A one-dimensional cluster A₃BC with contact forces

The real line holds three bosons A of mass 2, one particle B of mass 5 and one particle C of mass 2. H = Σpᵢ²/2mᵢ + Σgᵢⱼδ(xᵢ − xⱼ) over ten pairs (ħ = 1), where g(AA) = −1, g(AB) = −1, g(AC) = −3 and g(BC) = −2. Is A₃BC stable, and where is the bottom E of its spectrum?

Decimal bounds, including those on the margin of stability, are rounded outwards (lower ones down, upper ones up). Percentages come from the printed bounds.

A pair of reduced mass μ has the cusp exp(−κ|x|), with κ = −μg: κ(AA) = 1 × 1 = 1, κ(AB) = 1 × 10/7 = 10/7, κ(AC) = 3 × 1 = 3 and κ(BC) = 2 × 10/7 = 20/7. So A₂ is bound at −½ × 1 × 1 = −1/2, AB is bound at −½ × 10/7 × 1 = −5/7, AC is bound at −½ × 3 × 3 = −9/2 and BC is bound at −½ × 20/7 × 2 = −20/7.

Hall–Post: the internal kinetic energy is the sum of the pairs' relative ones with weights (mᵢ + mⱼ)/13, and each weight divides that pair's energy. That gives E ≥ −3 × (1/2)/(4/13) − 3 × (5/7)/(7/13) − 3 × (9/2)/(4/13) − (20/7)/(7/13) = −1625/28 ≥ −58.0358.

Barta: E is at least the least Hψ/ψ of any positive ψ. The product ψ of the ten cusps cancels every δ, and decays in each gap at the rate a = Σκ of the pairs spanning it. With vᵢ = −∂ᵢ ln ψ/mᵢ, the ten orderings up to reflection have
ordering | a | v | Hψ/ψ = −Σ½mv² | probability
AAABC | 45/7, 76/7, 93/7, 83/7 | −45/14, −31/14, −17/14, 2/7, 83/14 | −2551/49 | 0.0625
AAACB | 45/7, 76/7, 93/7, 50/7 | −45/14, −31/14, −17/14, 43/14, 10/7 | −1531/49 | 0.1037
AABAC | 45/7, 76/7, 86/7, 83/7 | −45/14, −31/14, −2/7, 3/14, 83/14 | −2481/49 | 0.0676
AABCA | 45/7, 76/7, 86/7, 45/7 | −45/14, −31/14, −2/7, 41/14, 45/14 | −1683/49 | 0.1246
AACAB | 45/7, 76/7, 75/7, 50/7 | −45/14, −31/14, 1/14, 25/14, 10/7 | −1153/49 | 0.1286
AACBA | 45/7, 76/7, 75/7, 45/7 | −45/14, −31/14, 1/14, 6/7, 45/14 | −1343/49 | 0.1429
ABAAC | 45/7, 75/7, 86/7, 83/7 | −45/14, −6/7, −11/14, 3/14, 83/14 | −2351/49 | 0.0685
ABACA | 45/7, 75/7, 86/7, 45/7 | −45/14, −6/7, −11/14, 41/14, 45/14 | −1553/49 | 0.1263
ACAAB | 45/7, 86/7, 75/7, 50/7 | −45/14, −41/14, 11/14, 25/14, 10/7 | −1363/49 | 0.1137
BAAAC | 50/7, 75/7, 86/7, 83/7 | −10/7, −25/14, −11/14, 3/14, 83/14 | −2161/49 | 0.0616
The least value, in AAABC, proves E ≥ −2551/49 ≥ −52.0613. The probabilities go as 1/Πa, and averaging with their unrounded values gives E ≤ −34.3069.

The v need not be a gradient. Squaring ∂ᵢ + mᵢvᵢ proves E ≥ −max Σ½mv² whenever the separation speeds of two neighbours, before and after their exchange, add up to at least −2g: 2 for AA, 2 for AB, 6 for AC and 4 for BC. The optimum rounds to this, with v reversed and negated in mirror images.
ordering | v | Σ½mv²
AAABC | −2.94, −1.94, −0.94, 0.48, 4.64 | 35.3964
AAACB | −3.45, −2.45, −1.45, 2.22, 2.06 | 35.5449
AABAC | −2.85, −1.85, −0.22, 0.36, 4.87 | 35.5125
AABCA | −3.17, −2.17, −0.36, 2.36, 3.85 | 35.4739
AACAB | −3.78, −2.78, −0.26, 2.07, 1.9 | 35.3943
AACBA | −3.66, −2.66, −0.08, 1.2, 3.37 | 35.4345
ABAAC | −2.76, −0.89, −0.52, 0.48, 5.04 | 35.50025
ABACA | −3.07, −1.05, −0.86, 2.56, 4 | 35.47435
ACAAB | −4.12, −2.73, 0.75, 1.75, 1.73 | 35.53455
BAAAC | −1.56, −1.43, −0.43, 0.57, 5.18 | 35.4711
In AABCA, for instance, AA has 2 × 1 = 2, AB has 1.81 + 0.19 = 2 with ABACA, BC has 2.72 + 1.28 = 4 with AACBA and CA has 1.49 + 4.51 = 6 with AABAC. Hence E ≥ −35.5449.

For an upper bound, let the rate in a gap depend freely on the two groups that it separates: a = 6.8 for A–A₂BC, 8.5 for B–A₃C, 10.5 for C–A₃B, 11.3 for A₂–ABC, 11.6 for AB–A₂C, 12.2 for AC–A₂B and 13.4 for BC–A₃.
ordering | probability, rounded to sum to 1 | v | Σ½mv² | contacts Σga
AAABC | 0.0761 | −3.4, −2.25, −1.05, 0.58, 5.25 | 46.13 | −6.8 − 11.3 − 13.4 − 21 = −52.5
AAACB | 0.0940 | −3.4, −2.25, −1.05, 2.45, 1.7 | 30.95 | −6.8 − 11.3 − 40.2 − 17 = −75.3
AABAC | 0.0836 | −3.4, −2.25, −0.18, 0.85, 5.25 | 44.99 | −6.8 − 11.3 − 12.2 − 31.5 = −61.8
AABCA | 0.1291 | −3.4, −2.25, −0.18, 2.7, 3.4 | 35.55 | −6.8 − 11.3 − 24.4 − 20.4 = −62.9
AACAB | 0.1086 | −3.4, −2.25, −0.15, 1.55, 1.7 | 26.27 | −6.8 − 33.9 − 34.8 − 8.5 = −84
AACBA | 0.1358 | −3.4, −2.25, −0.15, 0.96, 3.4 | 30.51 | −6.8 − 33.9 − 23.2 − 6.8 = −70.7
ABAAC | 0.0814 | −3.4, −0.96, −0.3, 0.85, 5.25 | 42.24 | −6.8 − 11.6 − 12.2 − 31.5 = −62.1
ABACA | 0.1257 | −3.4, −0.96, −0.3, 2.7, 3.4 | 32.80 | −6.8 − 11.6 − 36.6 − 20.4 = −75.4
ACAAB | 0.1006 | −3.4, −2.7, 0.3, 1.55, 1.7 | 28.57 | −20.4 − 36.6 − 11.6 − 8.5 = −77.1
BAAAC | 0.0651 | −1.7, −1.55, −0.3, 0.85, 5.25 | 38.00 | −8.5 − 11.6 − 12.2 − 31.5 = −63.8
The unrounded entries give E ≤ −34.8487, and sums of 3, 8 and 24 such functions, with identical particles told apart and then symmetrized, give −34.9739, −35.0442 and −35.0874 (2.8 s).

Against E ≤ −35.0874, relative gaps are 65% for Hall–Post, 48% for Barta and 1.1% for the unrounded v, whose bound is −35.4721 (20 ms). Uncertified, the optimum's multipliers (and the trial state) give probability 0.127 (0.133) to AACBA, 0.130 (0.130) to AABCA and 0.122 (0.125) to ABACA, the trial state's three likeliest orderings, while ⟨δ⟩ is 3.22 (3.29) for AA, 3.72 (3.79) for AB, 4.47 (4.36) for AC and 4.96 (4.79) for BC.

The same bound on the fragments gives thresholds of at least −21.8368 for B + A₃C, at least −21.0630 for A + A₂BC, at least −12.3535 for AB + A₂C, at least −10.8422 for A₂ + ABC, at least −7.0728 for AC + A₂B, at least −6.0738 for C + A₃B and −34/7 for BC + A₃. So A₃BC is stable, by at least 13.2506, or about 38% of |E|.